Conditions for an energy difference from 2-RDM bounds: 7 electrons in 6 orbitals of the radical O=N[CH]S

The radical CH₂NOS (SMILES O=N[CH]S). It lies in the xy plane. Bond lengths in Å: O–N 1.22; N–C 1.24. We keep 7 electrons in 6 localized ROHF/6-31G orbitals of the doublet, and freeze the other 32. Filled in the mean field: 1 = σ(N–C), 2 = π(O–N), 3 = πz(N–C). Half filled: 4 = π*(O–N). Empty: 5 = πz*(N–C), 6 = σ*(N–C).

H = Σ h_pq E_pq + ½ Σ (pq|rs)(E_pq E_rs − δ_qr E_ps), where E_pq = a_p†a_q + b_p†b_q, and a and b annihilate up and down electrons. Our bounds are for this finite model, defined by these rounded integrals, with h_pq = h_qp, (pq|rs) = (qp|rs) = (rs|pq) and all others zero. Repulsion integrals under 10 were replaced by their mean field. All energies are in millihartree.
h11 = −4420, h22 = −3452, h33 = −3334, h44 = −2820, h55 = −2930, h66 = −2796, h12 = 61, h14 = −57, h16 = −403, h24 = −352, h26 = −13, h35 = −473, h46 = 52
(11|11) = 821, (11|22) = 496, (11|33) = 577, (11|44) = 393, (11|55) = 547, (11|66) = 730, (22|22) = 578, (22|33) = 432, (22|44) = 517, (22|55) = 433, (22|66) = 464, (33|33) = 516, (33|44) = 351, (33|55) = 501, (33|66) = 552, (44|44) = 598, (44|55) = 372, (44|66) = 374, (55|55) = 512, (55|66) = 547, (66|66) = 711
(12|12) = 40, (13|13) = 75, (14|14) = 27, (15|15) = 29, (16|16) = 156, (23|23) = 18, (24|24) = 164, (25|25) = 18, (26|26) = 20, (35|35) = 153, (36|36) = 32, (45|45) = 11, (46|46) = 19, (56|56) = 42
(11|14) = 51, (11|16) = 73, (11|24) = 122, (11|35) = 59, (11|46) = −27, (22|12) = −20, (22|14) = −22, (22|16) = 105, (22|24) = 53, (22|35) = 128, (22|46) = 13, (33|12) = −11, (33|14) = 21, (33|16) = 37, (33|24) = 89, (33|35) = 42, (33|46) = −18, (44|14) = −28, (44|16) = 64, (44|24) = −89, (44|35) = 89, (44|46) = 33, (55|14) = 18, (55|16) = 29, (55|24) = 70, (55|35) = 30, (55|46) = −15, (66|14) = 45, (66|16) = 37, (66|24) = 109, (66|35) = 23, (66|46) = −29
(12|14) = 23, (12|24) = −35, (12|26) = 18, (12|35) = −10, (12|46) = 15, (13|15) = 16, (13|23) = −12, (13|25) = −15, (13|45) = −13, (13|56) = 51, (14|16) = −13, (14|26) = 11, (14|35) = −19, (15|36) = 29, (16|24) = 39, (16|35) = 118, (16|46) = 24, (23|25) = 16, (23|34) = 11, (23|45) = 11, (24|35) = 34, (24|46) = −26, (25|34) = 10, (25|45) = 10, (26|46) = 12, (35|46) = 21

Let Δ be the energy of the lowest triplet with 6 electrons less that of the lowest doublet with 7, which is an ionization energy within these orbitals. The difference of two lower bounds only estimates Δ. A rigorous window takes each lower bound against the other state's upper bound, so its width is the sum of the two gaps. Which conditions narrow it? The variational 2-RDM (two-electron reduced density matrix) lower bound, or bootstrap, is a semidefinite program. Its unknowns are the one- and two-body moments (expectation values), and it minimizes ⟨H⟩ under conditions that the true state meets. The moments that it finds, the minimizer, need not be those of any state. They can be taken real, and averaged over spin rotations and the changes of orbitals' signs that leave H unchanged. For an open shell, averaging over rotations makes the program smaller but the bound weaker. We start with the sum rules ⟨N⟩ = 7, ⟨E_pq N⟩ = 7⟨E_pq⟩ and ⟨S²⟩ = ¾ for the doublet, or ⟨N⟩ = 6, ⟨E_pq N⟩ = 6⟨E_pq⟩ and ⟨S²⟩ = 2 for the triplet, and with ⟨O†O⟩ ≥ 0 for every O that removes two electrons (the P condition), adds two (Q) or moves one (G). At each step we try further conditions, going on to larger ones, up to a limit, if none gains much. We shortlist them by their results, and from that list keep for both states the cheapest that narrows the window at least nine tenths as much as the best. Where a cost differs between the states we give the larger.

For orbital 1, say, α1 = a1†a1, β1 = b1†b1, α1′ = 1 − α1, n1 = E11, m1 = 2 − n1, q1 = n1 − 1, S1 is its spin, and z1, s1 and d1 project on zero, single and double occupation. Numbers are computed in floating point unless they are called proved. Proved bounds are rounded outwards. Unproved energies and gains can be off by 1 in their last digit, as we round them so that they add up. Working uses the printed numbers, an expectation value given without working uses the unrounded moments, and a 0 may be a small number rounded.

The upper bounds come from trial states. Their main configurations are given as the number of electrons in each orbital, with their weights rounded down.
With 7 electrons, the lowest doublet eigenvector is at −15288.467, with 222100 96.0%, 220120 2.5%, 121111 0.70%, 022102 0.21%, 211210 0.16%, 212101 0.08%.
With 6 electrons, the lowest triplet eigenvector is at −14764.549, with 212100 91.5%, 211110 4.7%, 210120 1.3%, 221010 0.80%, 111111 0.50%, 112101 0.22%.
They put Δ at 523.918.

Step 1. P, Q and G leave gaps of 6.250 and 24.378. So the difference of the two lower bounds has an error of −18.128, and the window on Δ has width 30.628.

We look at the doublet. We show a few of the moments, rounded, in units of 10⁻⁴. We mostly pick ones that differ a lot from the trial state's, or that a test below depends on.
moment | meaning | trial state | minimizer
d6 | σ*(N–C) doubly occupied | 28 | 44
n5 | electrons in πz*(N–C) | 619 | 780
S2·S3 | spin correlation of π(O–N) and πz(N–C) | −9 | −41
S4·S5 | spin correlation of π*(O–N) and πz*(N–C) | 0 | 77
S4·S6 | spin correlation of π*(O–N) and σ*(N–C) | −6 | −58
E62 | an electron from π(O–N) to σ*(N–C) | 54 | 112
E61² | a pair from σ(N–C) to σ*(N–C) | −957 | −1104
Against the trial state, the minimizer changes the terms of H that move no electrons by +9.08. Among the others, it saves most on moving an electron from π(O–N) to σ*(N–C) (−2.89), then a pair from σ(N–C) to σ*(N–C) (−2.28), then two electrons from π(O–N) and πz(N–C) to π*(O–N) and πz*(N–C) (−1.52).

To find the numbered tests, we scan thousands of simple inequalities at the minimizer, and pick a few that it breaks, favouring short ones with a large estimated gain. For contrast, we sometimes add one that it meets.

(1) The spin of σ*(N–C) can't pair fully with σ(N–C), π*(O–N) and πz*(N–C) at once. They have spin j ≤ 3/2, and its product with a spin ½ is at least −(j + 1)/2. So S6·(S1 + S4 + S5) ≥ −(5/4) s6.
⟨(5/4) s6 + S1·S6 + S4·S6 + S5·S6⟩ = (5/4)(68) + (−40) + (−58) + (−63) = −76, which is impossible. The trial state gives 32. Mixing in 76/108 ≈ 70% of the trial state would repair it, so alone it can close at most that much of the gap.

We look at the triplet. The unit is now 10⁻³.
moment | meaning | trial state | minimizer
s2 | π(O–N) singly occupied | 989 | 433
s4 | π*(O–N) singly occupied | 989 | 466
m3n5 | holes in πz(N–C) times electrons in πz*(N–C) | 122 | 413
S2·S5 | spin correlation of π(O–N) and πz*(N–C) | 9 | 85
E42 | an electron from π(O–N) to π*(O–N) | −4 | −178
Against the trial state, the minimizer changes the terms of H that move no electrons by +65.05. Among the others, it saves most on moving an electron from π(O–N) to π*(O–N) (−49.68), then a pair from π(O–N) to π*(O–N) (−41.77).

(2) The spin of π(O–N) can couple to πz*(N–C) only while that holds one electron, and S2·S5 is −¾ in a singlet and ¼ in a triplet. So S2·S5 ≤ ¼ s5.
⟨¼ s5 − S2·S5⟩ = ¼(297) − 85 = −10.75, which is impossible. The trial state gives 6.6.

(3) X = m3 − n5, or 2 less the electrons in πz(N–C) and πz*(N–C), takes integer values, so X² ≥ X.
⟨X⟩ = ⟨m3 − n5⟩ = 383 − 350 = 33
⟨X²⟩ = ⟨m3 + n5 + 2 z3 + 2 d5 − 2 m3n5⟩ = 383 + 350 + 2(27) + 2(27) − 2(413) = 15
⟨½X(X − 1)⟩ = ½(15) − ½(33) = −9, which is impossible. The trial state gives 0.5.

Erdahl's T1 condition is ⟨O†O + OO†⟩ ≥ 0 for any sum O of products of three annihilators. The three-body terms cancel. T2 is like T1, but for products of a creator followed by two annihilators. T2′ extends T2 by letting each of its two squares add its own single annihilators, on any of the same orbitals, to O. Braces limit O to some orbitals. Three sets in braces give the orbitals for each of O's three factors. Doublet or quartet limits O to that spin. We can ask that a few orbitals have a positive reduced density matrix, with only the electron numbers and spins that the other orbitals can complete. Its higher moments are new unknowns, shared with any other condition on those orbitals.
A condition's cost is its number of Lagrange multipliers: one for an equation or inequality, and r(r + 1)/2 for each spin block with r rows, which makes 2034 for P, Q and G. Its gain is the rise in the bound when we add it and solve again.
To search for good orbitals for a type of condition, we estimate the gains of many choices for one state, solve with up to three of the most promising, and list the best for that state. Other candidates may just take the orbitals of a numbered test. In all we solve with 15 conditions, and list 7.
condition | cost | doublet's gain | triplet's gain | error | width
(1) alone | 1 | 0.763 | 0.000 | −18.891 | 29.865
(3) alone | 1 | 0.000 | 0.442 | −17.686 | 30.186
density matrix of {2,5} | 15 | 0.000 | 1.107 | −17.021 | 29.521
T1 on {2,3,4,5} | 220 | 0.682 | 5.732 | −13.078 | 24.214
doublet T2 on {1,4,6}†{2,3}{3,5} | 231 | 0.290 | 4.058 | −14.360 | 26.280
T2′ on {1,4,6}†{3,5}{3,5} | 259 | 0.189 | 3.751 | −14.566 | 26.688
T2 on {1,4,6}†{1,6}{5,6} | 276 | 0.693 | 0.425 | −18.396 | 29.510
We keep T1 on {2,3,4,5}, and the gaps become 5.568 and 18.646.

Step 2. The triplet has the larger gap. The unit is now 10⁻⁴.
moment | meaning | trial state | minimizer
d6 | σ*(N–C) doubly occupied | 26 | 77
s2 | π(O–N) singly occupied | 9889 | 4044
s4 | π*(O–N) singly occupied | 9894 | 4268
q2q4 | excess electrons in π(O–N) times excess electrons in π*(O–N) | −95 | −5728
E42 | an electron from π(O–N) to π*(O–N) | −37 | −1910

The negative eigenvalues of the whole T1 matrix, over spin orbitals, add up to −1364 in those units, with most weight on products of the orbitals 146 (10%), 156 (9%), 145 (8%) and 126 (8%). Those of T2 add up to −4694, led by 3†16 (7%), 6†16 (5%), 4†16 (4%) and 1†16 (4%).

(4) This tests the amplitude for moving two electrons from σ(N–C) and πz(N–C) to πz*(N–C) and σ*(N–C) with the T2 operators u = b6†a1a6, v = b5†a3a6 and w = b3†a5a6, writing (u,v) for ⟨u†v + vu†⟩.
(u,u) = ⟨α1α6β6′ + α1′α6′β6⟩ = ⟨α6 − α1′α6 + α1′β6 − α6β6⟩ = 109 − 107 + 76 − 77 = 1
(v,v) = ⟨α3β5′α6 + α3′β5α6′⟩ = ⟨α6 + α3′β5 − α3′α6 − β5α6⟩ = 109 + 1195 − 57 − 71 = 1176
(w,w) = ⟨β3′α5α6 + β3α5′α6′⟩ = ⟨1 − β3′ − α5 − α6 + β3′α5 + β3′α6 + α5α6⟩ = 10000 − 1974 − 1859 − 109 + 1195 + 67 + 43 = 7363
(u,v) = ⟨−a3†b6†b5a1⟩ = 152
(u,w) = ⟨−a5†b6†b3a1⟩ = 368
(v,w) = ⟨−a5†b5†b3a3⟩ = 801
For O = 20u − 2v − w, (O,O) = 400(1) + 4(1176) + 7363 − 80(152) − 40(368) + 4(801) = −11209, which is impossible. The trial state gives 9577.

(5) This tests the amplitude for moving a pair from σ(N–C) to π(O–N) with the T1 operators u = a1b1a6, v = a2a4b4 and w = a2b2a6.
(u,u) = ⟨α1β1α6 + α1′β1′α6′⟩ = ⟨α6 + α1′β1′ − α1′α6 − β1′α6⟩ = 109 + 73 − 107 − 76 = −1, which is already impossible
(v,v) = ⟨α2α4β4 + α2′α4′β4′⟩ = ⟨1 − α2 − α4 − β4 + α2α4 + α2β4 + α4β4⟩ = 10000 − 7604 − 2518 − 2518 + 1249 + 1009 + 384 = 2
(w,w) = ⟨α2β2α6 + α2′β2′α6′⟩ = ⟨1 − α2 − β2 − α6 + α2β2 + α2α6 + β2α6⟩ = 10000 − 7604 − 7604 − 109 + 5581 + 66 + 43 = 373
(u,v) = 0
(u,w) = ⟨a2†b2†b1a1⟩ = 103
(v,w) = ⟨−a6†b2†b4a4⟩ = 45
For O = 4u + 2v − w, (O,O) = 16(−1) + 4(2) + 373 + 16(0) − 8(103) − 4(45) = −639, which is impossible. The trial state gives 110. So alone it can close at most 639/749 ≈ 85% of the gap.

We solve with 32 conditions, and list 10. From a long list like this one we also drop some at random, but never the best of all for that state.
condition | cost | doublet's gain | triplet's gain | error | width
(5) alone | 1 | 0.002 | 0.655 | −12.425 | 23.557
(4) with any coefficients | 6 | 0.244 | 0.956 | −12.366 | 23.014
T2 on {2,4,6}†{1,6}{1,6} | 84 | 0.099 | 0.899 | −12.278 | 23.216
T1 on {1,2}{4,6}{1,2,4} | 115 | 0.465 | 2.943 | −10.600 | 20.806
T1 on {1,2,4,6} | 220 | 0.591 | 3.905 | −9.764 | 19.718
density matrices of {1,2,6}, {1,3,6}, {1,4,6} and {1,5,6} | 416 | 1.207 | 4.186 | −10.099 | 18.821
doublet T2 on {1,6}†{3,5,6}{1,3,5,6} | 465 | 0.163 | 2.673 | −10.568 | 21.378
T1 on {1,2,4,5,6} | 875 | 0.854 | 5.110 | −8.822 | 18.250
quartet T2 on {1,3,4,5,6}†{1,6}{2,3,4,5,6} | 1035 | 1.351 | 2.646 | −11.783 | 20.217
T2 on {1,2,3,4,5,6}†{1,6}{1,4,6} | 1347 | 0.708 | 3.871 | −9.915 | 19.635
We keep the density matrices of {1,2,6}, {1,3,6}, {1,4,6} and {1,5,6}, and the gaps become 4.361 and 14.460.

Step 3. The triplet has the larger gap.
moment | meaning | trial state | minimizer
d6 | σ*(N–C) doubly occupied | 26 | 57
s2 | π(O–N) singly occupied | 9889 | 4020
s4 | π*(O–N) singly occupied | 9894 | 4293
m3n5 | holes in πz(N–C) times electrons in πz*(N–C) | 1224 | 4014
E42 | an electron from π(O–N) to π*(O–N) | −37 | −1878

(6) This tests the amplitude for moving two electrons from σ(N–C) and πz*(N–C) to πz(N–C) and σ*(N–C) with the T2 operators u = b6†a1a6, v = b5†a3a6 and w = b4†a2a6.
(u,u) = ⟨α1α6β6′ + α1′α6′β6⟩ = ⟨α6 − α1′α6 + α1′β6 − α6β6⟩ = 95 − 86 + 56 − 57 = 8
(v,v) = ⟨α3β5′α6 + α3′β5α6′⟩ = ⟨α6 + α3′β5 − α3′α6 − β5α6⟩ = 95 + 1204 − 47 − 58 = 1194
(w,w) = ⟨α2β4′α6 + α2′β4α6′⟩ = ⟨β4 − α2β4 + α2α6 − β4α6⟩ = 2529 − 1023 + 52 − 39 = 1519
(u,v) = ⟨−a3†b6†b5a1⟩ = 139
(u,w) = ⟨−a2†b6†b4a1⟩ = 84
(v,w) = ⟨−a2†b5†b4a3⟩ = 51
For O = 19u − 2v − w, (O,O) = 361(8) + 4(1194) + 1519 − 76(139) − 38(84) + 4(51) = −4369, which is impossible. The trial state gives 5311. So alone it can close at most 4369/9680 ≈ 45% of the gap.

(7) X = β1′ + α3′ + β3′ − α5 − β5 takes integer values, so X(X − 1) ≥ 0.
⟨½X(X − 1)⟩ = ⟨α5 + β5 + β1′α3′ + β1′β3′ − β1′α5 − β1′β5 + α3′β3′ − α3′α5 − β3′α5 − α3′β5 − β3′β5 + α5β5⟩ = 1870 + 1870 + 63 + 54 − 65 − 57 + 139 − 803 − 1204 − 1204 − 803 + 119 = −21, which is impossible. The trial state gives 3.1.

We solve with 23 conditions, and list 11.
condition | cost | doublet's gain | triplet's gain | error | width
(7) alone | 1 | 0.000 | 0.104 | −9.995 | 18.717
(6) alone | 1 | 0.000 | 0.354 | −9.745 | 18.467
density matrix of {1,3,5} | 104 | 0.000 | 0.403 | −9.696 | 18.418
T2 on {4,5,6}†{6}{1,2,3} | 216 | 0.000 | 0.392 | −9.707 | 18.429
quartet T2 on {2,3,5,6}†{1,5,6}{3,5,6} | 300 | 0.052 | 0.702 | −9.449 | 18.067
T2′ on {1,6}†{3,5,6}{3,5,6} | 372 | 0.000 | 1.040 | −9.059 | 17.781
T1 on {1,2,3,4,6} | 875 | 0.332 | 1.827 | −8.604 | 16.662
T2 on {1,6}†{3,5,6}{1,2,3,4,5} | 1678 | 0.300 | 1.912 | −8.487 | 16.609
all of T1 | 2695 | 1.828 | 5.212 | −6.715 | 11.781
T2′ on {1,3,5,6} | 2928 | 0.124 | 1.790 | −8.433 | 16.907
T2′ on {1,3,4,5,6}†{3,5,6}{1,3,5,6} | 4120 | 0.438 | 2.703 | −7.834 | 15.680
We keep all of T1, and the gaps become 2.533 and 9.248.

Step 4. The triplet has the larger gap.
moment | meaning | trial state | minimizer
q2 | excess electrons in π(O–N) | 86 | 5123
s2 | π(O–N) singly occupied | 9889 | 4117
s4 | π*(O–N) singly occupied | 9894 | 4245
E42 | an electron from π(O–N) to π*(O–N) | −37 | −1907
E42² | a pair from π(O–N) to π*(O–N) | −62 | −2843

We solve with 5 conditions, and list 4.
condition | cost | doublet's gain | triplet's gain | error | width
density matrix of {1,2,4,6} | 846 | 0.945 | 0.964 | −6.696 | 9.872
T2 on {1,3,4,5,6}†{1,6}{1,2,4,5,6} | 3870 | 0.018 | 0.101 | −6.632 | 11.662
doublet T2 on {1,3,5,6}†{4,5,6}{1,2,3,4} | 4278 | 0.013 | 0.012 | −6.716 | 11.756
T2 on {1,3,5,6}†{1,2,4,6}{1,3,4,5,6} | 9346 | 0.255 | 0.251 | −6.719 | 11.275
We keep the density matrix of {1,2,4,6}, and the gaps become 1.588 and 8.284.

Step 5. The triplet has the larger gap.
moment | meaning | trial state | minimizer
q2 | excess electrons in π(O–N) | 86 | 5147
s2 | π(O–N) singly occupied | 9889 | 4088
s4 | π*(O–N) singly occupied | 9894 | 4177
E42 | an electron from π(O–N) to π*(O–N) | −37 | −1919
E42² | a pair from π(O–N) to π*(O–N) | −62 | −2867

We solve with 4 conditions, and list 3.
condition | cost | doublet's gain | triplet's gain | error | width
density matrix of {1,2,3,4} | 846 | 0.042 | 5.960 | −0.778 | 3.870
doublet T2 on {1,3,4,5,6}†{1,3,5}{1,3,5,6} | 2850 | 0.020 | 0.112 | −6.604 | 9.740
T2′ on {1,3,4,5,6}†{1,4,5,6}{1,3,4,5,6} | 9790 | 0.212 | 0.521 | −6.387 | 9.139
We keep the density matrix of {1,2,3,4}, and the gaps become 1.546 and 2.324.

Step 6. The triplet has the larger gap. The unit is now 10⁻⁵.
moment | meaning | trial state | minimizer
q2 | excess electrons in π(O–N) | 862 | 4780
s2 | π(O–N) singly occupied | 98891 | 94555
s4 | π*(O–N) singly occupied | 98939 | 95446
E42 | an electron from π(O–N) to π*(O–N) | −368 | −1231
E42² | a pair from π(O–N) to π*(O–N) | −616 | −2260

(8) W = 8 S1·S6 + 5 S5·S6 vanishes unless σ*(N–C) has an unpaired electron. If only orbital 1 has one too, W ≥ −6, and if only 5 has, W ≥ −15/4. If both have, W is 13/4 in the quartet and −27/4 or ¼ in the doublets. So W ≥ −(27/4) s6.
⟨(27/4) s6 + 8 S1·S6 + 5 S5·S6⟩ = (27/4)(847) + 8(−454) + 5(−294) ≈ 615, so it holds. The trial state gives 1190.

We solve with 6 conditions, and list 5.
condition | cost | doublet's gain | triplet's gain | error | width
density matrix of {1,2,3,5} | 846 | 0.019 | 0.632 | −0.165 | 3.219
doublet T2 on {3,4,5,6}†{1,5,6}{1,3,4,6} | 3240 | 0.014 | 0.020 | −0.772 | 3.836
quartet T2 | 4095 | 0.101 | 0.033 | −0.846 | 3.736
T2 on {1,2,3,4,5,6}†{1,3,6}{1,3,4,5,6} | 9486 | 0.143 | 0.147 | −0.774 | 3.580
T2′ on {1,2,3,4,6}†{1,2,3}{3,4,5,6} | 9668 | 0.171 | 0.048 | −0.901 | 3.651
We keep the density matrix of {1,2,3,5}, and the gaps become 1.527 and 1.692.

For comparison, P, Q and G would leave 2.710 and 9.356 with all of T1 at a cost of 2695, or 0.219 and 8.247 with all of T2′ at a cost of 30201.

For the member of the multiplet with Sz = S, which S₊ annihilates, instead of the average over rotations, P, Q and G alone would cost 5772 and leave an energy gap of 2.846 for the doublet and 1.814 for the triplet.

For the conditions that we kept, the Lagrange multipliers write H as a constant plus terms with nonnegative expectation values (a sum-of-squares certificate, too long to print). Rounding them and the trial states, checking in exact arithmetic and rounding the result outwards proves −15289.995 ≤ E(doublet) ≤ −15288.467 and −14766.242 ≤ E(triplet) ≤ −14764.549.
So 522.225 ≤ Δ ≤ 525.446.